Rotating before bounding: four Pauli strings on four qubits

Each site has a spin ½ with Pauli matrices X, Y, Z, and a string is a product of these. Enclose the lowest eigenvalue E₀ of
  (a) H = 3Z₁X₂ + 2X₁X₃ − 3Y₂X₄ + 2Z₁Y₂Z₃
  (b) H = 3Z₁X₂ − 4X₁X₃ + 4Y₂X₄ − Z₁Y₂Z₃

Bounds, including intermediate ones, are rounded outwards (lower ones down, upper ones up). Percentages come from the rounded numbers as printed.

(a) A sum Σ aP of mutually anticommuting strings squares to Σ a², so it is at least −√(Σ a²). Splitting the terms into such groups,
  3Z₁X₂ − 3Y₂X₄ ≥ −√(9 + 9) = −3√2
  2X₁X₃ + 2Z₁Y₂Z₃ ≥ −4 (term by term)
and E₀ ≥ −4 − 3√2 ≥ −8.2427.

A unitary U = exp(iθG/2) keeps the spectrum but changes this bound, so G and θ can be chosen to improve it. A string P that anticommutes with G becomes U†PU = cP + i·sPG, where c = cos θ and s = sin θ. G = Y₁X₂X₃ with c = 0.96, s = −0.28 sends
  3Z₁X₂ → 2.88Z₁X₂ − 0.84X₁X₃, 2X₁X₃ → 1.92X₁X₃ + 0.56Z₁X₂, −3Y₂X₄ → −2.88Y₂X₄ + 0.84Y₁Z₂X₃X₄, 2Z₁Y₂Z₃ → 1.92Z₁Y₂Z₃ − 0.56X₁Z₂Y₃
and gives H′ = 3.44Z₁X₂ + 1.08X₁X₃ − 2.88Y₂X₄ + 0.84Y₁Z₂X₃X₄ + 1.92Z₁Y₂Z₃ − 0.56X₁Z₂Y₃.

Grouping again,
  3.44Z₁X₂ − 2.88Y₂X₄ ≥ −4.487
  1.08X₁X₃ − 0.56X₁Z₂Y₃ ≥ −1.217
  1.92Z₁Y₂Z₃ + 0.84Y₁Z₂X₃X₄ ≥ −2.096
so E₀ ≥ −7.8.

For an upper bound, use the original H and start from the uniform mixture with X₁X₃ = Z₁Y₂Z₃ = −1, Y₂X₄ = 1. Apply U for
  G = Z₂Z₃, c₁ = 12/13, s₁ = 5/13
Only products of the fixed strings have nonzero means in the starting state, so ⟨Z₁X₂⟩ = −s₁ = −5/13, ⟨X₁X₃⟩ = ⟨Z₁Y₂Z₃⟩ = −c₁ = −12/13, ⟨Y₂X₄⟩ = c₁ = 12/13. This gives ⟨H⟩ = 3·(−5/13) + 2·(−12/13) − 3·(12/13) + 2·(−12/13) = −99/13 ≤ −7.6153.

Hence −7.8 ≤ E₀ ≤ −7.6153, a gap of 2.4% of the trial energy's depth below the spectrum's mean (at 0). Numerically (uncertified) E₀ ≈ −7.6158, so the lower bound has over 99% of the slack.

(b) Grouping the terms,
  3Z₁X₂ − 4X₁X₃ ≥ −√(9 + 16) = −5
  −Z₁Y₂Z₃ + 4Y₂X₄ ≥ −5 (term by term)
and E₀ ≥ −10.

G = Y₁X₂X₃ with c = 0.6, s = −0.8 sends
  3Z₁X₂ → 1.8Z₁X₂ − 2.4X₁X₃, −4X₁X₃ → −2.4X₁X₃ − 3.2Z₁X₂, 4Y₂X₄ → 2.4Y₂X₄ − 3.2Y₁Z₂X₃X₄, −Z₁Y₂Z₃ → −0.6Z₁Y₂Z₃ + 0.8X₁Z₂Y₃
and gives H′ = −1.4Z₁X₂ − 4.8X₁X₃ + 2.4Y₂X₄ − 3.2Y₁Z₂X₃X₄ − 0.6Z₁Y₂Z₃ + 0.8X₁Z₂Y₃.

Grouping again,
  −1.4Z₁X₂ + 2.4Y₂X₄ ≥ −2.779
  −4.8X₁X₃ − 3.2Y₁Z₂X₃X₄ ≥ −5.769
  −0.6Z₁Y₂Z₃ + 0.8X₁Z₂Y₃ ≥ −1
so E₀ ≥ −9.548.

For an upper bound, use the original H and start from the uniform mixture with X₁X₃ = Z₁Y₂Z₃ = 1, Y₂X₄ = −1. Apply U for
  G = Z₂Z₃, c₁ = 24/25, s₁ = −7/25
Then ⟨Z₁X₂⟩ = s₁ = −7/25, ⟨X₁X₃⟩ = ⟨Z₁Y₂Z₃⟩ = c₁ = 24/25, ⟨Y₂X₄⟩ = −c₁ = −24/25. This gives ⟨H⟩ = 3·(−7/25) − 4·(24/25) + 4·(−24/25) − 24/25 = −9.48.

Hence −9.548 ≤ E₀ ≤ −9.48, a gap of 0.72% of the trial energy's depth below the spectrum's mean (at 0). Numerically E₀ ≈ −9.4868, so the lower bound has 90% of the slack.